An entropy bound for a polygonal well

(a) A particle in the plane has H = −∇² + N (ħ²/2m = 1), where N = max[−3x − 3y, 2x, 3y − x]. Enclose its lowest energy E₀.
(b) As in (a), with N = max[−3x − 3y, 4x, 3y − x].
(c) As in (a), with N = max[−3x − 3y, 6x, 3y − x].

Bounds are rounded outwards (lower ones down, upper ones up). Percentage gaps come from the rounded numbers as printed.

(a) Cut the polygon N ≤ 1 into triangles from the origin. The polygon's sides are
  −3x − 3y = 1 from (−1/2, 1/6) to (1/2, −5/6): area 1/6, |∇N|² = 18
  2x = 1 from (1/2, −5/6) to (1/2, 1/2): area 1/3, |∇N|² = 4
  3y − x = 1 from (1/2, 1/2) to (−1/2, 1/6): area 1/6, |∇N|² = 10
So its area is A = 1/6 + 1/3 + 1/6 = 2/3, and |∇N|² has the mean μ = (3 + 4/3 + 5/3)/(2/3) = 9.

The logarithmic Sobolev inequality and Gibbs's principle give βE₀ ≥ 2 + ln(πβ/Z) for every β > 0, where Z = ∫exp(−βN) = 2A/β². The best β makes the right side 3. The logarithmic Sobolev bound is E₀ ≥ 3(π/(2eA))^(1/3) = 3(3π/(4e))^(1/3) > 2.86.

The state exp(−aN²/2) has the energy μa + √(π/(4a)). The best width of the trial state gives E₀ ≤ 3(πμ/16)^(1/3) = 3(9π/16)^(1/3) < 3.63.

So 2.86 ≤ E₀ ≤ 3.63, a gap of 21% of the upper bound. A grid gives about 3.06 (uncertified).

(b) The polygon's sides are
  −3x − 3y = 1 from (−1/2, 1/6) to (1/4, −7/12): area 1/8, |∇N|² = 18
  4x = 1 from (1/4, −7/12) to (1/4, 5/12): area 1/8, |∇N|² = 16
  3y − x = 1 from (1/4, 5/12) to (−1/2, 1/6): area 1/8, |∇N|² = 10
So its area is A = 1/8 + 1/8 + 1/8 = 3/8, and |∇N|² has the mean μ = (9/4 + 2 + 5/4)/(3/8) = 44/3.

The logarithmic Sobolev bound is E₀ ≥ 3(π/(2eA))^(1/3) = 3(4π/(3e))^(1/3) > 3.46.

The best width of the trial state gives E₀ ≤ 3(πμ/16)^(1/3) = 3(11π/12)^(1/3) < 4.27.

So 3.46 ≤ E₀ ≤ 4.27, a gap of 19% of the upper bound. A grid gives about 3.67 (uncertified).

(c) The polygon's sides are
  −3x − 3y = 1 from (−1/2, 1/6) to (1/6, −1/2): area 1/9, |∇N|² = 18
  6x = 1 from (1/6, −1/2) to (1/6, 7/18): area 2/27, |∇N|² = 36
  3y − x = 1 from (1/6, 7/18) to (−1/2, 1/6): area 1/9, |∇N|² = 10
So its area is A = 1/9 + 2/27 + 1/9 = 8/27, and |∇N|² has the mean μ = (2 + 8/3 + 10/9)/(8/27) = 39/2.

The logarithmic Sobolev bound is E₀ ≥ 3(π/(2eA))^(1/3) = 3(27π/(16e))^(1/3) > 3.74.

The best width of the trial state gives E₀ ≤ 3(πμ/16)^(1/3) = 3(39π/32)^(1/3) < 4.70.

So 3.74 ≤ E₀ ≤ 4.70, a gap of 20% of the upper bound. A grid gives about 3.99 (uncertified).